The anatomy of a DQG certificate for H₃S⁺ with S–H at 2.7 Å, (8e, 7o)

The model geometry is C3v, with these bond lengths in Å: each S–H 1.36. Angle: H1–S–H2 95°. From there S–H1, S–H2 and S–H3 are set to 2.7 Å, the pieces moving rigidly. H is the Coulomb Hamiltonian of 8 electrons in the 7 natural orbitals of a ¹A′ CASSCF/cc-pVDZ solution, with 5 inner orbitals (4 a′, 1 a″) kept full. This finite model is defined by its integrals in double precision, and its lower bounds say nothing about the continuum.

Orbitals (Cs labels; main atomic weights):
1 (a′): S 3s
2 (a′): σ(S–H1); S 3p 60%, H1 1s 27%
3 (a″): σ(S–H2, S–H3); S 3p 60%, H2/H3 1s 40%
4 (a′): σ(S–H); S 3p 59%, H 1s 40%
5 (a′): σ*(S–H); H 1s 59%, S 3p 40%
6 (a′): σ*(S–H1); H1 1s 39%, S 3p 39%
7 (a″): σ*(S–H2, S–H3); H2/H3 1s 59%, S 3p 39%

The determinant Φ with occupations |2222000⟩ lies at −398.3746 hartree. E is H's lowest singlet eigenvalue, in millihartree (mEh) from there, and −E will be called the correlation energy. Which spin and symmetry blocks of the D, Q and G conditions carry the lower bound, and which squares hold its slack?

Energy bounds are rounded outwards (lower ones down, upper ones up). The gaps and percentages that follow come from the printed numbers, except the channels' shares in Φ and Ψ, which are rounded to add up to 100%.

⟨H⟩ is linear in the one- and two-electron density matrices (the moments), so its minimum under conditions that every state obeys is a lower bound, here certified in interval arithmetic. The minimizing moments are called the optimum. With annihilators a, occupations n = a†a and their total N, ⟨B†B⟩ ≥ 0 for any linear combination B of monomials aa (D), a†a† (Q) or a†a (G). For aaa (T1) or a†aa (T2), the three-electron terms cancel in ⟨B†B + BB†⟩ ≥ 0. T2′ is ⟨B†B + CC†⟩ ≥ 0, where C is of type a†aa and B adds single annihilators to it. The moments are spin-invariant, and obey the sum rules ⟨X(N − 8)⟩ = ⟨XS_z⟩ = 0 for X = 1 or a†a. So the 8 electrons form 10 singlet and 18 triplet pairs, and the 6 holes 6 and 9. The singlet operators are P(p,q) = (a_p↑a_q↓ + a_q↑a_p↓)/√2, P(p,p) = a_p↑a_p↓ and C(p,q) = (a†_p↑a_q↑ + a†_p↓a_q↓)/√2, and the triplets are represented by R(p,q) = a_p↑a_q↑ and M(p,q) = a†_p↑a_q↓. Each condition thus splits into a singlet and a triplet channel, which are matrices with a row for each operator.

Full CI (260 ¹A′ functions) gives a state Ψ with the leading weights |2222000⟩ 0.364, |2121110⟩ 0.094, |2211101⟩ 0.094, |2022020⟩ 0.069, |2202002⟩ 0.069, |2112011⟩ 0.068 and occupations 1.999, 1.476, 1.476, 1.449, 0.552, 0.524, 0.524. With such a weight, Φ may lie well above the Hartree–Fock determinant, which would make relative gaps look smaller. Ψ proves E ≤ −312.674 and is numerically exact, so a lower bound's gap to that is its own slack. DQG gives E ≥ −323.10 in 0.1 s, a gap of 10.426 mEh, or 3.3% of the correlation energy.

The multipliers found write H − L = Σ w B†B, with L the bound and w ≥ 0 in mEh, up to the sum rules and the spin average. So in Φ the squares add up to −L = 323.1 mEh. These are the largest, with the leading terms of each normalized B (all such details are uncertified).
block | terms of B that annihilate Φ | its other terms | w | ⟨B†B⟩ in Φ | product
G singlet A′ | 0.49 C(2,6) + 0.49 C(3,7) + 0.48 C(4,5) + … | 0.29 C(5,4) + 0.28 C(6,2) + 0.28 C(7,3) − 0.12 C(1,1) + … | 431 | 0.25 | 108
D singlet A′ | 0.39 P(6,6) + 0.39 P(7,7) + 0.38 P(2,6) + … | 0.22 P(4,4) + 0.21 P(2,2) + 0.21 P(3,3) + … | 280 | 0.14 | 39.2
D singlet A′ | 0.52 P(5,6) + 0.40 P(4,6) + 0.39 P(2,5) + … | 0.29 P(2,4) + 0.14 P(2,2) − 0.14 P(3,3) | 287 | 0.13 | 37.3
D singlet A″ | 0.52 P(5,7) + 0.40 P(4,7) + 0.39 P(3,5) + … | 0.29 P(3,4) − 0.20 P(2,3) | 287 | 0.13 | 37.3
That is 69% of the sum.

In Ψ they add up to the gap, and the bound would be exact if every B annihilated Ψ. These are the largest there.
block | terms of B that annihilate Φ | its other terms | w | ⟨B†B⟩ in Ψ | product
G triplet A′ | 0.39 M(6,6) + 0.39 M(7,7) − 0.38 M(2,2) + … | −0.10 M(5,4) − 0.10 M(6,2) − 0.10 M(7,3) | 72.5 | 0.033 | 2.39
G triplet A′ | 0.56 M(1,5) − 0.44 M(1,4) − 0.35 M(2,6) + … | 0.23 M(5,4) + 0.23 M(6,2) + 0.23 M(7,3) + … | 41.4 | 0.019 | 0.787
G singlet A′ | 0.49 C(2,6) + 0.49 C(3,7) + 0.48 C(4,5) + … | 0.29 C(5,4) + 0.28 C(6,2) + 0.28 C(7,3) − 0.12 C(1,1) + … | 431 | 0.0017 | 0.733
G triplet A′ | 0.56 M(1,6) − 0.48 M(1,2) − 0.36 M(2,5) + … | 0.16 M(6,4) + 0.16 M(5,2) + 0.11 M(6,2) − 0.11 M(7,3) + … | 45.8 | 0.014 | 0.641
That is 44% of the sum.

Each channel's share of those two sums, over all its squares before rounding, and the bound without it:
channel | rows | in Φ | in Ψ | E ≥ without it | factor on the gap
D singlet | 28 | 36% | 9% | −338.6 | ×2.49
D triplet | 21 | < 1% | < 1% | −323.10 | ×1.00
Q singlet | 28 | 12% | 12% | −365.7 | ×5.09
Q triplet | 21 | < 1% | 1% | −323.11 | ×1.00
G singlet | 49 | 47% | 25% | −831 | ×49.7
G triplet | 49 | 5% | 53% | −329.29 | ×1.59

Without the G singlet, the optimum violates G, for example on orbitals 2 [σ(S–H1)], 4 [σ(S–H)], 5 [σ*(S–H)] and 6 [σ*(S–H1)]. Take B₁ = a†₆↓a₂↓, B₂ = a†₅↓a₄↓ and B₃ = a†₄↑a₅↑.
rounded mean of | Ψ | optimum
B₁†B₁ = n₂↓(1−n₆↓) = n₂↓ − n₂↓n₆↓ | 0.663 | 0.635
B₂†B₂ = n₄↓(1−n₅↓) = n₄↓ − n₄↓n₅↓ | 0.638 | 0.635
B₃†B₃ = (1−n₄↑)n₅↑ = n₅↑ − n₄↑n₅↑ | 0.190 | 0.363
B₁†B₂ = a†₂↓a₆↓a†₅↓a₄↓ = −a†₂↓a†₅↓a₆↓a₄↓ | 0.096 | 0.002
B₁†B₃ = a†₂↓a₆↓a†₄↑a₅↑ = −a†₂↓a†₄↑a₆↓a₅↑ | −0.126 | −0.478
B₂†B₃ = a†₄↓a₅↓a†₄↑a₅↑ = a†₄↑a†₄↓a₅↓a₅↑ | −0.288 | −0.478
For B = B₁ + B₂ + 2B₃, the last column gives ⟨B†B⟩ = 0.635 + 0.635 + 4×0.363 + 2×0.002 − 4×0.478 − 4×0.478 = −1.098, against 0.597 in Ψ.

Without the Q singlet, the optimum violates Q, for example on orbitals 1 [S 3s], 3 [σ(S–H2, S–H3)] and 7 [σ*(S–H2, S–H3)]. Take B₁ = a†₇↑a†₇↓, B₂ = a†₃↑a†₃↓ and B₃ = a†₁↑a†₁↓.
rounded mean of | Ψ | optimum
B₁†B₁ = (1−n₇↑)(1−n₇↓) = 1 − n₇↑ − n₇↓ + n₇↑n₇↓ | 0.628 | 0.655
B₂†B₂ = (1−n₃↑)(1−n₃↓) = 1 − n₃↑ − n₃↓ + n₃↑n₃↓ | 0.152 | 0.136
B₃†B₃ = (1−n₁↑)(1−n₁↓) = 1 − n₁↑ − n₁↓ + n₁↑n₁↓ | 0.000 | 0.032
B₁†B₂ = a₇↓a₇↑a†₃↑a†₃↓ = a†₃↑a†₃↓a₇↓a₇↑ | −0.299 | −0.318
B₁†B₃ = a₇↓a₇↑a†₁↑a†₁↓ = a†₁↑a†₁↓a₇↓a₇↑ | −0.008 | −0.093
B₂†B₃ = a₃↓a₃↑a†₁↑a†₁↓ = a†₁↑a†₁↓a₃↓a₃↑ | 0.004 | −0.027
For B = B₁ + 2B₂ + 2B₃, the last column gives ⟨B†B⟩ = 0.655 + 4×0.136 + 4×0.032 − 4×0.318 − 4×0.093 − 8×0.027 = −0.533, against 0.040 in Ψ.

Without the G triplet, the optimum violates G, for example on orbitals 2 [σ(S–H1)], 4 [σ(S–H)], 5 [σ*(S–H)] and 6 [σ*(S–H1)]. Take B₁ = a†₆↑a₂↓, B₂ = a†₅↑a₄↓ and B₃ = a†₂↑a₆↓.
rounded mean of | Ψ | optimum
B₁†B₁ = n₂↓(1−n₆↑) = n₂↓ − n₂↓n₆↑ | 0.694 | 0.765
B₂†B₂ = n₄↓(1−n₅↑) = n₄↓ − n₄↓n₅↑ | 0.673 | 0.753
B₃†B₃ = (1−n₂↑)n₆↓ = n₆↓ − n₂↑n₆↓ | 0.218 | 0.228
B₁†B₂ = a†₂↓a₆↑a†₅↑a₄↓ = −a†₂↓a†₅↑a₆↑a₄↓ | 0.151 | 0.035
B₁†B₃ = a†₂↓a₆↑a†₂↑a₆↓ = −a†₂↑a†₂↓a₆↓a₆↑ | 0.299 | 0.411
B₂†B₃ = a†₄↓a₅↑a†₂↑a₆↓ = −a†₂↑a†₄↓a₆↓a₅↑ | 0.195 | 0.245
For B = 2B₁ + B₂ − 4B₃, the last column gives ⟨B†B⟩ = 4×0.765 + 0.753 + 16×0.228 + 4×0.035 − 16×0.411 − 8×0.245 = −0.935, against 1.197 in Ψ.

Dropping a single symmetry block of G gives these lower bounds, and factors on the gap.
symmetry | rows | singlet | triplet
A′ | 29 | −831 (×49.7) | −329.28 (×1.59)
A″ | 20 | −331.46 (×1.80) | −323.38 (×1.03)

Adding three-index channels to DQG, one at a time:
added | rows | E ≥ | gap closed | seconds
T1 doublet | 112 | −317.08 | 58% | 0.2
T1 quartet | 35 | −323.10 | 0% | 0.2
T2′ doublet | 350 | −313.634 | 91% | 1.2
T2′ quartet | 147 | −319.13 | 38% | 0.4
all four | 644 | −313.599 | 91% | 2.2